7 to 60 fermions held together by a power-law potential in two dimensions

N identical fermions move in the two-dimensional continuum at zero total momentum, with H = Σpᵢ²/2m + Σv(rᵢⱼ) over all pairs and v(r) = −1/√r. Units are ħ = m = 1. They have four spin states. Bound the bottom E of the spectrum when these hold 2 + 2 + 2 + 1, 3 + 3 + 3 + 3, 9 + 9 + 9 + 9 or 15 + 15 + 15 + 15 particles.

Bounds are rounded outwards (lower ones down, upper ones up), with each boson energy in the summary rounded up. Gaps come from the printed numbers.

Pairs. At zero total momentum H is the sum over pairs of ap² + v with a = 2/N (Hall–Post), so an even pair is above that operator's lowest even level, and an odd pair above its lowest odd one (0 if there is none). Even pairs outnumber odd ones by at most Σ(column − row) over the Young diagram whose columns are the spin populations.
Stars. H is also half the sum, over each choice of a central particle, of the others moving independently around it in ap² + v with a = 1/(N − 1) (Lévy-Leblond). They must fill its levels by Pauli's rule. Let Fₙ be the sum of the lowest n states; labels such as 1p count the levels within a partial wave. A spin state with n particles then contributes [(N − n)Fₙ + nFₙ₋₁]/2.
Upper bounds come from determinants of oscillator orbitals, the lowest being exp(−r²/2s), filled in the order x, y, xx, xy, …. With Q quanta, their internal kinetic energy is (Q + (N − 1))/2s, and their potential energy is a sum of Talmi integrals Iₖ, the means of v in the densities r²ᵏ exp(−r²/2s). As v is concave in r², any tangent α + λr² lies above it, and that solvable problem bounds E from the same side (envelope theory).

N = 2 + 2 + 2 + 1. At a = 2/7 the even and odd levels are at least −0.9803 and −0.5206. The diagram gives 6, so on average at least 7.5 of the 21 pairs are odd, and E ≥ 13.5 × (−0.9803) + 7.5 × (−0.5206) ≥ −17.14. At a = 1/6 the lowest states are at or above −1.1733 (1s) and −0.6230 (1p ×2), so E ≥ 7.5 F₂ + 6 F₁ = 7.5 × (−1.7963) + 6 × (−1.1733) ≥ −20.52. The determinant has Q = 3 and ⟨H⟩ = 4.5/s + (51/4)I₀ + 6I₁ + (9/4)I₂. At s = 0.911, I₀, I₁, … ≈ −1.0547, −0.79106, −0.69218, so ⟨H⟩ ≈ 4.94 − 19.75 and E ≤ −14.81. The tangent at r = 1.88 has α ≈ −0.9117 and λ ≈ 0.05159, so E ≤ 21α + 9√(14λ) ≤ −11.49.

N = 3 + 3 + 3 + 3. At a = 1/6 the even and odd levels are at least −1.174 and −0.623. The diagram gives 6, so at least 30 of the 66 pairs are odd, and E ≥ 36 × (−1.174) + 30 × (−0.623) ≥ −60.96. At a = 1/11 the lowest states are at or above −1.436 (1s) and −0.763 (1p ×2), so E ≥ 18 F₃ + 6 F₂ = 18 × (−2.962) + 6 × (−2.199) ≥ −66.51. The determinant has Q = 8 and ⟨H⟩ = 9.5/s + 30I₀ + 24I₁ + 12I₂. At s = 0.575, I₀, I₁, … ≈ −1.18334, −0.887505, −0.776567, so ⟨H⟩ ≈ 16.522 − 66.119 and E ≤ −49.59. The tangent at r = 1.58 has α ≈ −0.99445 and λ ≈ 0.079670, so E ≤ 66α + 19√(24λ) ≤ −39.36.

N = 9 + 9 + 9 + 9. At a = 1/18 the even and odd levels are at least −1.693 and −0.899. The diagram gives −90, so at least 360 of the 630 pairs are odd, and E ≥ 270 × (−1.693) + 360 × (−0.899) ≥ −781. At a = 1/35 the lowest states are at or above −2.112 (1s), −1.122 (1p ×2), −0.996 (2s), −0.815 (1d ×2), −0.762 (2p ×2) and −0.707 (3s), so E ≥ 54 F₉ + 18 F₈ = 54 × (−9.213) + 18 × (−8.506) ≥ −651. The determinant has Q = 68 and ⟨H⟩ ≈ 51.5/s − 480.46/s^(1/4). At s = 0.323, ⟨H⟩ ≈ 159.4 − 637.3 and E ≤ −477. The tangent at r = 1.55 has α ≈ −1.004 and λ ≈ 0.08358, so E ≤ 630α + 103√(72λ) ≤ −379.

N = 15 + 15 + 15 + 15. At a = 1/30 the even and odd levels are at least −2.007 and −1.066. The diagram gives −330, so at least 1050 of the 1770 pairs are odd, and E ≥ 720 × (−2.007) + 1050 × (−1.066) ≥ −2565. At a = 1/59 the lowest states are at or above −2.514 (1s), −1.335 (1p ×2), −1.185 (2s), −0.969 (1d ×2), −0.907 (2p ×2), −0.841 (3s), −0.781 (1f ×2), −0.746 (2d ×2) and −0.710 (3p ×2), so E ≥ 90 F₁₅ + 30 F₁₄ = 90 × (−15.436) + 30 × (−14.726) ≥ −1832. The determinant has Q = 160 and ⟨H⟩ ≈ 109.5/s − 1274.5/s^(1/4). At s = 0.241, ⟨H⟩ ≈ 454.4 − 1819.0 and E ≤ −1364. The tangent at r = 1.5 has α ≈ −1.0206 and λ ≈ 0.090722, so E ≤ 1770α + 219√(120λ) ≤ −1083.

Summary. The first bound puts every pair in the even level. The gap is between the best lower bound and the upper one, relative to the size of the lower bound.
N | no Pauli rule | parity | stars | upper bound | gap
2 + 2 + 2 + 1 | −20.59 | −17.14 | −20.52 | −14.81 | 14% (parity)
3 + 3 + 3 + 3 | −77.49 | −60.96 | −66.51 | −49.59 | 19% (parity)
9 + 9 + 9 + 9 | −1067 | −781 | −651 | −477 | 27% (stars)
15 + 15 + 15 + 15 | −3553 | −2565 | −1832 | −1364 | 26% (stars)
Subtracting the energy of a Gaussian state of as many bosons proves that antisymmetry costs at least −17.14 + 19.75 = 2.61 for N = 7, −60.96 + 74.30 = 13.34 for N = 12, −651 + 1022 = 371 for N = 36 and −1832 + 3407 = 1575 for N = 60.